The order of the low levels of HeH₃³⁺ (T shape, R = 1.5 bohr)

Two electrons move in the continuum around fixed nuclei: H(2), H(3) and He are each a distance R from H(1), with H(2) and H(3) opposite and He at right angles to them, where R = 1.5. In atomic units Ĥ = h₁ + h₂ + 1/r₁₂, with h = −∇²/2 − 1/r_H(1) − 1/r_H(2) − 1/r_H(3) − 2/r_He. Energies omit the nuclear repulsion, 2·1/1.5 + 2/1.5 + 2·2/2.121 + 1/3 ≈ 4.886. The point group is C2v, with H(1) at (0, 0, −0.60), H(2) at (0, 1.50, −0.60), H(3) at (0, −1.50, −0.60) and He at (0, 0, 0.90). Levels are numbered 1¹A₁, 2¹A₁, … in each sector. How much of their order can be proved?

Bounds are rounded outwards (lower ones down, upper ones up). Gaps come from the printed numbers.

The states of h below −0.59 are counted by the eigenvalues above 1 of its Birman–Schwinger kernel. Expanding that in 2024 Sturmians, with a bound on the rest, shows that eigenvalue number 30 is at most 0.977, so there are only 29: 12×a₁ + 7×b₂ + 7×b₁ + 3×a₂. Gaussian orbitals |i⟩ approximate those, and 4×a₁ + 2×b₂ + a₂ + 2×b₁ more allow for correlation. Bounds on their residuals prove h ≥ Σ eᵢ|i⟩⟨i| − 0.59(1 − P), where P projects on all 38. These are the main ones used below, with their radius about the centre of charge, their mean inverse distance from each kind of centre (which shows where they sit) and their e:

orbital | √⟨r²⟩ | ⟨1/r_H(1)⟩ | ⟨1/r_H(2)⟩ | ⟨1/r_He⟩ | e
1a₁ | 1.11 | 0.83 | 0.52 | 1.83 | −3.726
2a₁ | 1.41 | 1.14 | 0.68 | 0.93 | −2.665
1b₂ | 1.77 | 0.68 | 0.82 | 0.57 | −2.286
1b₁ | 1.84 | 0.63 | 0.47 | 0.64 | −1.854
3a₁ | 2.3 | 0.69 | 0.61 | 0.54 | −1.695
2b₂ | 2.3 | 0.48 | 0.51 | 0.59 | −1.420
4a₁ | 2.4 | 0.56 | 0.48 | 0.49 | −1.400
5a₁ | 2.7 | 0.48 | 0.44 | 0.60 | −1.318

Without repulsion a configuration has its bare energy, the sum of its e. A state with an electron outside P is only known to lie above −3.726 − 0.59 = −4.316, a ceiling on every bound from these orbitals. Bazley's projection restores part of the repulsion: by Cauchy–Schwarz, 1/r₁₂ is at least the operator that is (Q r₁₂ Q)⁻¹ on a set Q of configurations and 0 elsewhere, so that replacement lowers every level. Here Q holds all 1444 products, and the true Ĥ in the same space gives upper bounds (65 s). Each gap is relative to the level's distance below the one-electron ion at −3.710.

level | leading configuration (uncertified) | its bare energy | lower | upper | gap
1¹A₁ | (1a₁)² 90% | −3.726 − 3.726 = −7.452 | −6.501 | −6.425 | 2.8%
1³A₁ | 1a₁ 2a₁ 98% | −3.726 − 2.665 = −6.391 | −5.836 | −5.805 | 1.5%
2¹A₁ | 1a₁ 2a₁ 85% | −3.726 − 2.665 = −6.391 | −5.579 | −5.489 | 5.1%
1³B₂ | 1a₁ 1b₂ 98% | −3.726 − 2.286 = −6.012 | −5.507 | −5.481 | 1.5%
1¹B₂ | 1a₁ 1b₂ 95% | −3.726 − 2.286 = −6.012 | −5.447 | −5.408 | 2.3%
1³B₁ | 1a₁ 1b₁ 96% | −3.726 − 1.854 = −5.580 | −5.055 | −5.030 | 1.9%
1¹B₁ | 1a₁ 1b₁ 91% | −3.726 − 1.854 = −5.580 | −4.992 | −4.956 | 2.9%
2³A₁ | 1a₁ 3a₁ 97% | −3.726 − 1.695 = −5.421 | −4.961 | −4.932 | 2.4%
3¹A₁ | 1a₁ 3a₁ 89% | −3.726 − 1.695 = −5.421 | −4.920 | −4.880 | 3.4%
4¹A₁ | 1a₁ 4a₁ 54% | −3.726 − 1.400 = −5.126 | −4.723 | −4.688 | 3.6%
3³A₁ | 1a₁ 4a₁ 89% | −3.726 − 1.400 = −5.126 | −4.718 | −4.691 | 2.8%
2³B₂ | 1a₁ 2b₂ 92% | −3.726 − 1.420 = −5.146 | −4.683 | −4.651 | 3.4%
2¹B₂ | 1a₁ 2b₂ 82% | −3.726 − 1.420 = −5.146 | −4.660 | −4.619 | 4.5%
5¹A₁ | (2a₁)² 45% | −2.665 − 2.665 = −5.330 | −4.659 | −4.622 | 4.1%
4³A₁ | 1a₁ 5a₁ 92% | −3.726 − 1.318 = −5.044 | −4.636 | −4.605 | 3.5%

The same calculation puts every other level at −4.592 or above, so exactly 8·1 + 7·3 = 29 states lie lower, counting each level's spin and spatial degeneracy. The proved order is 1¹A₁ < 1³A₁ < {2¹A₁, 1³B₂} < 1¹B₂ < 1³B₁ < {1¹B₁, 2³A₁} < 3¹A₁ < {4¹A₁, 3³A₁} < {2³B₂, 2¹B₂, 5¹A₁, 4³A₁}, with chains of overlapping enclosures in braces. Within braces, 2³B₂ lies below 4³A₁.

Separate Temple–Lehmann bounds with correlated Gaussians narrow 1¹A₁ to [−6.4308350, −6.4307971], 1³A₁ to [−5.8072347, −5.8071864], 2¹A₁ to [−5.49892, −5.49845] and 1³B₂ to [−5.4831549, −5.4830946]. That sharpens the order to 1¹A₁ < 1³A₁ < 2¹A₁ < 1³B₂ < 1¹B₂ < 1³B₁ < {1¹B₁, 2³A₁} < 3¹A₁ < {4¹A₁, 3³A₁} < {2³B₂, 2¹B₂, 5¹A₁, 4³A₁}. Within braces, 2³B₂ lies below 4³A₁.

Where one configuration makes up at least half of both a triplet and a singlet of the same symmetry, the best of these enclosures test Hund's rule. The means are those of the pure configuration in each spin:

configuration | levels | ⟨r₁₂⟩ | ⟨1/r₁₂⟩ | singlet − triplet | lower level
1a₁ 2a₁ | 1³A₁, 2¹A₁ | 1.95, 1.54 | 0.584, 0.928 | [0.3082664, 0.3087847] | triplet
1a₁ 1b₂ | 1³B₂, 1¹B₂ | 2.13, 1.93 | 0.535, 0.644 | [0.0360946, 0.0751549] | triplet
1a₁ 1b₁ | 1³B₁, 1¹B₁ | 2.06, 1.86 | 0.567, 0.692 | [0.038, 0.099] | triplet
1a₁ 3a₁ | 2³A₁, 3¹A₁ | 2.35, 2.28 | 0.492, 0.580 | [0.012, 0.081] | triplet
1a₁ 4a₁ | 3³A₁, 4¹A₁ | 2.61, 2.57 | 0.459, 0.514 | [−0.032, 0.030] | undecided
1a₁ 2b₂ | 2³B₂, 2¹B₂ | 2.32, 2.25 | 0.515, 0.591 | [−0.009, 0.064] | undecided